Forces and potentials from energy bounds for ¹Σ⁺ and ³Σ⁺ in two electrons on charges 1, 1 and 1/2 (line, R = 1.5 bohr)

Two electrons move in the continuum around fixed point charges: X(1), X(2) and X(3) lie on a line in that order, with spacing R, where R = 1.5. In atomic units Ĥ = h₁ + h₂ + 1/r₁₂, with h = −∇²/2 − 1/r_X(1) − 1/r_X(2) − (1/2)/r_X(3). Energies omit the Coulomb energy among the centres, (1/2)/1.5 + 1/1.5 + (1/2)/3 ≈ 1.167. The point group is C∞v, of whose rotations about the z axis only multiples of 45° are used to sort the states. In each of the sectors ¹Σ⁺ (totally symmetric) and ³Σ⁺, the levels are E₀ ≤ E₁ ≤ …, with each multiplet counted once. What does an enclosure of E₀ prove about the exact state?

Bounds are rounded outwards (lower ones and ρ down, upper ones up), and the factor 2λ + 2c − s is rounded up. Relative widths come from the printed numbers.

Certified lower bounds on the levels of h include −1.4961 (1σ), −0.9102 (2σ), −0.5498 (3σ) and −0.4017 (4σ). Their sums bound the levels of Ĥ, as the repulsion is positive. Bazley's projection, 1/r₁₂ ≥ (Q r₁₂ Q)⁻¹ with Q spanned by the pairs of 43 orbitals, restores part of it:

sector | some low configurations without repulsion | Bazley's E₀ ≥ | Bazley's E₁ ≥
¹Σ⁺ | (1σ)² −2.9922, 1σ 2σ −2.4063, 1σ 3σ −2.0459 | −2.3517 | −1.8568
³Σ⁺ | 1σ 2σ −2.4063, 1σ 3σ −2.0459, 1σ 4σ −1.8978 | −1.9992 | −1.7589

A normalized ψ of K correlated Gaussians has λ = ⟨Ĥ⟩ and r = (Ĥ − λ)ψ. Even with half its kinetic energy, h is certified to stay above −2.2. So with T the electrons' kinetic energy and any s > 0, Ĥ + c ≥ (T + s)/2 for c = 4.4 + s/2. Given ρ ≤ E₁ and μ ≥ ⟨r|(Ĥ + c)⁻¹|r⟩, the weighted Temple inequality bounds λ − E₀ by ε = μ(ρ + c)/(ρ − λ). Where Bazley's bound on E₀ is closer, ε is the distance to that. The part χ of ψ orthogonal to the exact state lies above ρ and has ⟨χ|Ĥ − E₀|χ⟩ ≤ ε, so ‖χ‖² ≤ b = ε/(ρ − λ) and ⟨χ|T|χ⟩ ≤ τ = 2ε + (2λ + 2c − s)b. By hydrogen's inequality ⟨χ|1/r|χ⟩ ≤ ‖χ‖‖∇χ‖, its 1/r₁₂ is at most √(bτ), and its Σ1/r over both electrons twice that. For an operator A ≥ 0, √⟨A⟩ obeys the triangle inequality, so the exact mean lies between the two values (√⟨ψ|A|ψ⟩ ± √⟨χ|A|χ⟩)², once the larger is divided by 1 − b. Each step is rounded outwards, with μ covering the rounding of λ, and each ± has one more unit in its last digit for the rounding of the root before it.

¹Σ⁺ has ρ = −1.857, s = 1 and c = 4.9. Some smaller bases give:

K | λ | μ | ε | b | τ | √(T in ψ) ± √τ | exact T
32 | −2.33055 | 0.00121 | 0.00778 | 0.0165 | 0.0839 | 1.087 ± 0.291 | [0.6, 2.0]
64 | −2.330977 | 0.000148 | 0.000951 | 0.00201 | 0.0103 | 1.087 ± 0.103 | [0.96, 1.42]
128 | −2.3310282 | 1.32×10⁻⁵ | 0.0000848 | 0.000179 | 0.000911 | 1.0868 ± 0.0303 | [1.11, 1.25]

At K = 256 (30 s), λ = −2.33103262 and μ = 1.23×10⁻⁶. Rounding up, ε = 0.00000790, b = 0.00000790/0.47403262 = 1.67×10⁻⁵, τ = 2·0.00000790 + 4.14·1.67×10⁻⁵ = 8.50×10⁻⁵ and √(bτ) = 3.77×10⁻⁵.

A | mean in ψ | its root ± √(bound in χ) | exact mean | relative width
T | 1.181218 | 1.08684 ± 0.00923 | [1.161, 1.202] | 3.5%
1/r₁₂ | 0.572799 | 0.75683 ± 0.00616 | [0.563, 0.583] | 3.5%
Σ1/r_X(1) | 1.646841 | 1.28329 ± 0.00870 | [1.624, 1.670] | 2.8%
Σ1/r_X(2) | 1.900861 | 1.37872 ± 0.00870 | [1.876, 1.925] | 2.6%
Σ1/r_X(3) | 1.074696 | 1.03668 ± 0.00870 | [1.056, 1.093] | 3.4%

³Σ⁺ has ρ = −1.759, s = 1 and c = 4.9. Some smaller bases give:

K | λ | μ | ε | b | τ | √(T in ψ) ± √τ | exact T
32 | −1.9944 | 0.00182 | 0.0048 | 0.0204 | 0.108 | 1.156 ± 0.330 | [0.6, 2.3]
64 | −1.99518 | 0.000241 | 0.00321 | 0.0136 | 0.0719 | 1.156 ± 0.270 | [0.7, 2.1]
128 | −1.995262 | 2.14×10⁻⁵ | 0.000285 | 0.00121 | 0.00640 | 1.1562 ± 0.0801 | [1.15, 1.54]

At K = 256 (25 s), λ = −1.9952695 and μ = 2.34×10⁻⁶. Rounding up, ε = 0.0000312, b = 0.0000312/0.2362695 = 0.000133, τ = 2·0.0000312 + 4.81·0.000133 = 0.000703 and √(bτ) = 0.000306.

A | mean in ψ | its root ± √(bound in χ) | exact mean | relative width
T | 1.33691 | 1.1562 ± 0.0267 | [1.27, 1.40] | 9.7%
1/r₁₂ | 0.38186 | 0.6179 ± 0.0176 | [0.360, 0.404] | 12%
Σ1/r_X(1) | 1.54750 | 1.2440 ± 0.0249 | [1.48, 1.62] | 9.0%
Σ1/r_X(2) | 1.58464 | 1.2588 ± 0.0249 | [1.52, 1.65] | 8.2%
Σ1/r_X(3) | 1.16381 | 1.0788 ± 0.0249 | [1.11, 1.22] | 9.5%

The total energy E is E₀ ∈ [λ − ε, λ] plus the centres' own [1.1666, 1.1667]. The virial theorem gives the force on a uniform stretch, −R dE/dR = E + ⟨T⟩:

state | E | E + ⟨T⟩ | dE/dR | the frame tends to
¹Σ⁺ | [−1.1645, −1.1643] | [−0.0035, 0.0377] | [−0.026, 0.003] | undecided
³Σ⁺ | [−0.8288, −0.8285] | [0.4412, 0.5715] | [−0.381, −0.294] | expand

The exact means are ordered as follows.
T: ¹Σ⁺ < ³Σ⁺
1/r₁₂: ³Σ⁺ < ¹Σ⁺
Σ1/r_X(1): ³Σ⁺ < ¹Σ⁺
Σ1/r_X(2): ³Σ⁺ < ¹Σ⁺
Σ1/r_X(3): ¹Σ⁺ < ³Σ⁺